Diffusion coefficient of a two-lane exclusion process

Each site of an infinite chain is a rung, with no particle (0), one in the upper (U) or lower (L) lane, or both (2). Strings of adjacent sites change at these rates:
U0 ⇌ 0U: 1 both ways
UL ⇌ 02: 1/2 both ways
20 ⇌ LU: 1/2 both ways
2L ⇌ L2: 1/4 both ways
L0 ⇌ 0L: 1 both ways
LU ⇌ 02: 1/2 both ways
20 ⇌ UL: 1/2 both ways
2U ⇌ U2: 1/4 both ways
U ⇌ L: 2 forward, 8 back
In equilibrium the sites are independent, and 0, U, L, 2 have probabilities 2/9, 4/9, 1/9, 2/9. Particles are conserved, so there is no gap: if nothing else is conserved, hydrodynamics predicts that a wave of small wave number k relaxes at the rate Dk². Bound the Green–Kubo coefficient D.

Bounds are rounded outwards (lower ones down, upper ones up). Percentages come from the printed bounds, and the one after “at least” is rounded down.

The density is 1, and the particle number's variance per site is χ = 4/9. By the Varadhan–Spohn formula, Dχ is the infimum of ΣPc(d + δG)². The sum is over the forward moves, of probability P, rate c and particle displacement d, and δG is the change in any weighted count G of local patterns. G = 0 gives Dχ ≤ (8/81) + (4/81)(1/2) + (4/81)(1/2) + (2/81)(1/4) + (2/81) + (4/81)(1/2) + (4/81)(1/2) + (8/81)(1/4) = 41/162, so D ≤ 41/72.

Upper bounds. Let N count a pattern, with * for any site. Scaling one count optimally removes b²/A, where b = ΣPc·d·δG and A = ΣPc·δG². For G = N(2U) − N(U2), the flux Pc, in units of 1/13122, splits by (d, δG), apart from (0, 0), as (0, −1): 2016, (0, 1): 2016, (1, −2): 100, (1, −1): 672, (1, 0): 1837, (1, 1): 696, (1, 2): 16. The distinct gains from a pattern of up to 2 sites that contains no 0, alone or less its mirror image:
G | b | A | D ≤
N(U2) | 4/729 | 64/243 | 0.5692
N(L2) | 1/729 | 493/2187 | 0.5695
N(2U) − N(U2) | −8/729 | 2932/6561 | 0.5689
N(2L) − N(L2) | −2/729 | 2434/6561 | 0.5694
Together, N(2U) − N(U2) and N(2L) − N(L2) have A = [[2932,−2196], [−2196,2434]]/6561 and b = (−8/729, −2/729). The weights −A⁻¹b = (0.0928, 0.0911) remove b·A⁻¹b, and give D ≤ 0.5666.

Lower bounds. Take other reversible rates a, of either sign, on the same moves, such that forward minus backward rates in a window equal h(window less its last site) − h(window less its first). Then ΣPa·δG = 0 for every G, and Cauchy–Schwarz gives Dχ ≥ (ΣPad)²/Σ(Pa²/c).
With each rule padded to 2 sites (an odd extra site goes on the right), take a = 8 for U0→0U, 5 for UL→02, 5 for 20→LU, 2 for 2L→L2, 8 for L0→0L, 5 for LU→02, 5 for 20→UL, 2 for 2U→U2, and otherwise 0. Then h = 8[U] + 8[L] + 10[2], where brackets test a pattern. So Dχ ≥ (20/9)²/(1600/81), and D ≥ 9/16.

Optimizing over all patterns, or all such rates, within a window:
sites | independent choices of a | D ≥ | D ≤ | seconds
2 | 4 | 0.5625 | 0.56659 | <0.01
3 | 10 | 0.5625 | 0.56630 | 0.07
4 | 51 | 0.56582 | 0.56627 | 1
5 | 192 | 0.56600 | – | 3

So 0.56600 ≤ D ≤ 0.56627, a width of 0.048% of the upper bound. The uncorrelated estimate G = 0 is too high by at least 0.56%. With the same rates at other densities (a on 4 sites, G on 3):
density | bound from G = 0 | D ≥ | D ≤
49/209 | 0.9176 | 0.9169 | 0.9171
19/35 | 0.7872 | 0.7848 | 0.7853
51/35 | 0.3818 | 0.3800 | 0.3802
369/209 | 0.2952 | 0.2947 | 0.2948